Casimir bounds for spins 3/2 on an 11-site fragment of the kagome lattice

All 11 sites have spin s = 3/2. H = Σ J Sᵢ·Sⱼ over 14 bonds:
J = 1 on 1–2, 2–3, 2–5, 3–4, 3–5, 5–7, 5–8, 6–7, 6–10, 7–8, 7–10, 8–9, 8–11, 9–11
Bound E₀, the lowest of its 4,194,304 energies, by splitting H into solvable pieces.

Bounds are rounded outwards (lower ones down, upper ones up). Gaps, the slack and its shares come from the printed numbers.

If H is a sum of pieces, E₀ is at least the sum of their lowest eigenvalues. S(A) sums the spins on the sites A, so S(A)² = Σ s(s+1) + 2Σ Sᵢ·Sⱼ. Two such spins of sizes a and b, coupled to c (written a ⊗ b → c), have S(A)·S(B) = [c(c+1) − a(a+1) − b(b+1)]/2. Images are under the 16 symmetries generated by (9 11), (6 9)(7 8)(10 11) and (1 4)(2 3).

Minimizing each bond, E₀ ≥ −14×(3/2)×(3/2 + 1) = −52.5. That would need S₅·S(2,3,7,8) = −4×3.75 = −15, below its minimum −10.5.

A star is a site with some of its neighbours. A linear program shares the couplings among stars:
  0.5 S₇·S(5,6,8,10) ≥ −0.5×(3/2)×(6 + 1) = −5.25; likewise S₈·S(5,7,9,11)
  0.5 S₂·S(1,3,5) ≥ −0.5×(3/2)×(9/2 + 1) = −4.125; likewise S₃·S(2,4,5)
  0.5 S₂·S(1,5) ≥ −0.5×(3/2)×(3 + 1) = −3; likewise S₃·S(4,5)
  0.5 S₅·S(7,8) ≥ −0.5×(3/2)×(3 + 1) = −3
  0.5 S₆·S(7,10) ≥ −0.5×(3/2)×(3 + 1) = −3; likewise S₉·S(8,11), S₁₀·S(6,7) and S₁₁·S(8,9)
Pairs in several pieces get their full J: 2×0.5 = 1 on 1–2, 2–3, 2–5, 5–7, 6–7, 6–10, 7–8 (and pairs equivalent by symmetry). So E₀ ≥ −2×5.25 − 2×4.125 − 2×3 − 3 − 4×3 = −39.75. No weights do better: ⟨Sᵢ·Sⱼ⟩ = −3.75 on 1–2, 3–4, 6–10, 9–11; −2.25 on 2–3, 2–5, 3–5, 6–7, 7–10, 8–9, 8–11; −3 on 5–7, 5–8, 7–8 obeys all such inequalities at this energy. But it makes S(5,7,8)² = 11.25 + 2×(−3×3) = −6.75, below its minimum 0.75.

Adding triangles:
  0.5 S(2,3,5)² ≥ 0.5×(1/2)×(3/2) = 0.375
  0.5 S(5,7,8)² ≥ 0.5×(1/2)×(3/2) = 0.375
  0.5 S(6,7,10)² ≥ 0.5×(1/2)×(3/2) = 0.375; likewise S(8,9,11)²
  S₁·S₂ ≥ −(3/2)×(3/2 + 1) = −3.75; likewise S₃·S₄
Subtract the squares' s(s+1) terms, 6×3.75 = 22.5. So E₀ ≥ 0.375 + 0.375 + 2×0.375 − 2×3.75 − 22.5 = −28.5.

S(A)², S(B)² and S(A)·S(B) commute, so mixed pieces are solvable too, bonded or not:
  −(6/125) S(1,7,8)·S(2,3,5) + (1/125) S(1,7,8)² + (43/1000) S(2,3,5)² is least at 3/2 ⊗ 1/2 → 2: −(6/125)×(3/4) + (1/125)×(15/4) + (43/1000)×(3/4) = 21/800 [2 images]
  −(2/125) S(1,2)·S(5,7,8) + (1/250) S(1,2)² + (107/500) S(5,7,8)² is least at 1 ⊗ 1/2 → 3/2: −(2/125)×(1/2) + (1/250)×2 + (107/500)×(3/4) = 321/2000 [2 images]
  (6/25) S₅·S(2,3,7,8) + (7/125) S(2,3,7,8)² is least at 3/2 ⊗ 3 → 3/2: (6/25)×(−6) + (7/125)×12 = −96/125
  −(79/500) S(1,2)·S(3,5) + (237/1000) S(1,2)² is least at 1 ⊗ 3 → 4: −(79/500)×3 + (237/1000)×2 = 0 [2 images]
  (67/125) S₂·S(1,3,5) + (113/1000) S(1,3,5)² is least at 3/2 ⊗ 7/2 → 2: (67/125)×(−27/4) + (113/1000)×(63/4) = −7353/4000 [2 images]
  −(1/50) S₂·S(3,4) + (3/200) S(3,4)² is least at 3/2 ⊗ 1 → 5/2: −(1/50)×(3/2) + (3/200)×2 = 0 [2 images]
  (1/2) S(6,7,10)² ≥ (1/2)×(1/2)×(3/2) = 3/8; likewise S(8,9,11)²
  −(1/250) S₁·S₅ ≥ −(1/250)×(3/2)×(3/2) = −9/1000; likewise S₄·S₅
Pairs in several pieces get their full J: 67/125 + 237/500 + 3/100 + 1/125 − 6/125 = 1 on 1–2; 113/500 − 1/50 − 6/125 − 79/500 = 0 on 1–3; 113/500 − 1/250 − 2/125 − 6/125 − 79/500 = 0 on 1–5; 2/125 − 2/125 = 0 on 1–7; 2×67/125 + 14/125 + 2×43/500 − 2×1/50 − 2×79/500 = 1 on 2–3; 67/125 + 6/25 + 113/500 + 2×43/500 − 2/125 − 79/500 = 1 on 2–5; 14/125 − 2/125 − 2×6/125 = 0 on 2–7; 2×107/250 + 6/25 − 2×6/125 = 1 on 5–7; 2×107/250 + 14/125 + 2×2/125 = 1 on 7–8 (and pairs equivalent by symmetry). Subtract the squares' s(s+1) terms, (1629/250)×(15/4) = 4887/200. So E₀ ≥ 2×21/800 + 2×321/2000 − 96/125 − 2×7353/4000 + 2×3/8 − 2×9/1000 − 4887/200 = −13887/500.

Any state's mean energy bounds E₀ from above. A collinear state with 2, 3, 6, 8 down frustrates 2–3, 5–7, 7–10, 9–11 and gives −10×2.25 + 4×2.25 = −13.5. In a coupled state Sᵢ acts as gᵢS(A) (projection theorem), with g = 1 at first. Joining A to B adds the energy K times the product S(A)·S(B), where K = Σ J gᵢgⱼ over the bonds between them:
  Align S(1,3) to 3: g = 1/2.
  S₉ with S₁₁, 3/2 ⊗ 3/2 → 1: product (2 − 3.75 − 3.75)/2 = −2.75, K = 1, energy −2.75; g scales by 1/2 and 1/2.
  S₈ with S(9,11), 3/2 ⊗ 1 → 1/2: product (0.75 − 3.75 − 2)/2 = −2.5, K = 2×1×(1/2) = 1, energy −2.5; g scales by (3.75 − 2.5)/0.75 = 5/3 and −2/3.
  S₅ with S(8,9,11), 3/2 ⊗ 1/2 → 1: product (2 − 3.75 − 0.75)/2 = −1.25, K = 1×(5/3) = 5/3, energy −25/12; g scales by (3.75 − 1.25)/2 = 5/4 and −1/4.
  S₆ with S₁₀, 3/2 ⊗ 3/2 → 1: product (2 − 3.75 − 3.75)/2 = −2.75, K = 1, energy −2.75; g scales by 1/2 and 1/2.
  S(1,3) with S₄, 3 ⊗ 3/2 → 3/2: product (3.75 − 12 − 3.75)/2 = −6, K = 1×(1/2) = 0.5, energy −3; g scales by (12 − 6)/3.75 = 8/5 and −3/5.
  S(5,8,9,11) with S(6,10), 1 ⊗ 1 → 2: product (6 − 2 − 2)/2 = 1, K = 0, energy 0; g scales by 1/2 and 1/2.
  S(5,6,8,9,10,11) with S₇, 2 ⊗ 3/2 → 1/2: product (0.75 − 6 − 3.75)/2 = −4.5, K = 1×(5/8) + 2×1×(1/4) + 1×(−5/24) = 11/12, energy −4.125; g scales by (6 − 4.5)/0.75 = 2 and −1.
  S(1,3,4) with S(5…11), 3/2 ⊗ 1/2 → 2: product (6 − 3.75 − 0.75)/2 = 0.75, K = 1×(4/5)×(5/4) = 1, energy 0.75; g scales by (3.75 + 0.75)/6 = 3/4 and 1/4.
  S(1,3…11) with S₂, 2 ⊗ 3/2 → 1/2: product (0.75 − 6 − 3.75)/2 = −4.5, K = 2×1×(3/5) + 1×(5/16) = 1.5125, energy −1089/160.
So E₀ ≤ −2×2.75 − 2.5 − 25/12 − 3 − 4.125 + 0.75 − 1089/160 < −23.264, with S = 1/2.

method | certified E₀ | relative gap to −24.946
14 bonds | ≥ −52.500 | 110%
+ 45 stars | ≥ −39.750 | 59%
+ 4 triangles | ≥ −28.500 | 14%
15 pieces as above | ≥ −27.774 | 11%
best mixed pieces found on pairs, ≤ 6 connected sites, stars or bicliques (0.1 s) | ≥ −27.704 | 11%
SDP, ⟨O†O⟩ ≥ 0 for O linear in the spins (17 moments, <0.1 s) | ≥ −30.001 | 20%
SDP, O quadratic (286 moments, 0.3 s) | ≥ −25.676 | 2.9%
collinear | ≤ −13.500 | 46%
coupled | ≤ −23.264 | 6.7%
matrix-product state (28 multiplets kept, S = 1/2, 2 s) | ≤ −24.946 | 0

Uncertified ⟨Sᵢ·Sⱼ⟩, averaged over images, in the matrix-product state (coupled state in brackets): −3.37 (−2.85) on 1–2, −1.09 (−2.70) on 2–3, −1.37 (−0.33) on 2–5, −1.78 (−2.45) on 5–7, −1.15 (−1.19) on 6–7, −2.75 (−2.75) on 6–10, −0.72 (0.94) on 7–8. The last split's slack, −24.946 + 27.774 = 2.828, divides among its pieces by how far their means in that state (from unrounded correlations) exceed their minima:
piece | mean | minimum | share with images
−0.016 S(1,2)·S(5,7,8) + 0.004 S(1,2)² + 0.214 S(5,7,8)² | 0.584 | 0.1605 | 30%
−0.048 S(1,7,8)·S(2,3,5) + 0.008 S(1,7,8)² + 0.043 S(2,3,5)² | 0.327 | 21/800 | 21%
−0.158 S(1,2)·S(3,5) + 0.237 S(1,2)² | 0.24 | 0 | 17%
0.5 S(6,7,10)² | 0.577 | 0.375 | 14%
0.536 S₂·S(1,3,5) + 0.113 S(1,3,5)² | −1.694 | −7353/4000 | 10%
0.24 S₅·S(2,3,7,8) + 0.056 S(2,3,7,8)² | −0.60 | −0.768 | 6%
−0.02 S₂·S(3,4) + 0.015 S(3,4)² | 0.014 | 0 | 1%
−0.004 S₁·S₅ | −0.005 | −0.009 | <0.5%
Rounding makes the shares total 99%.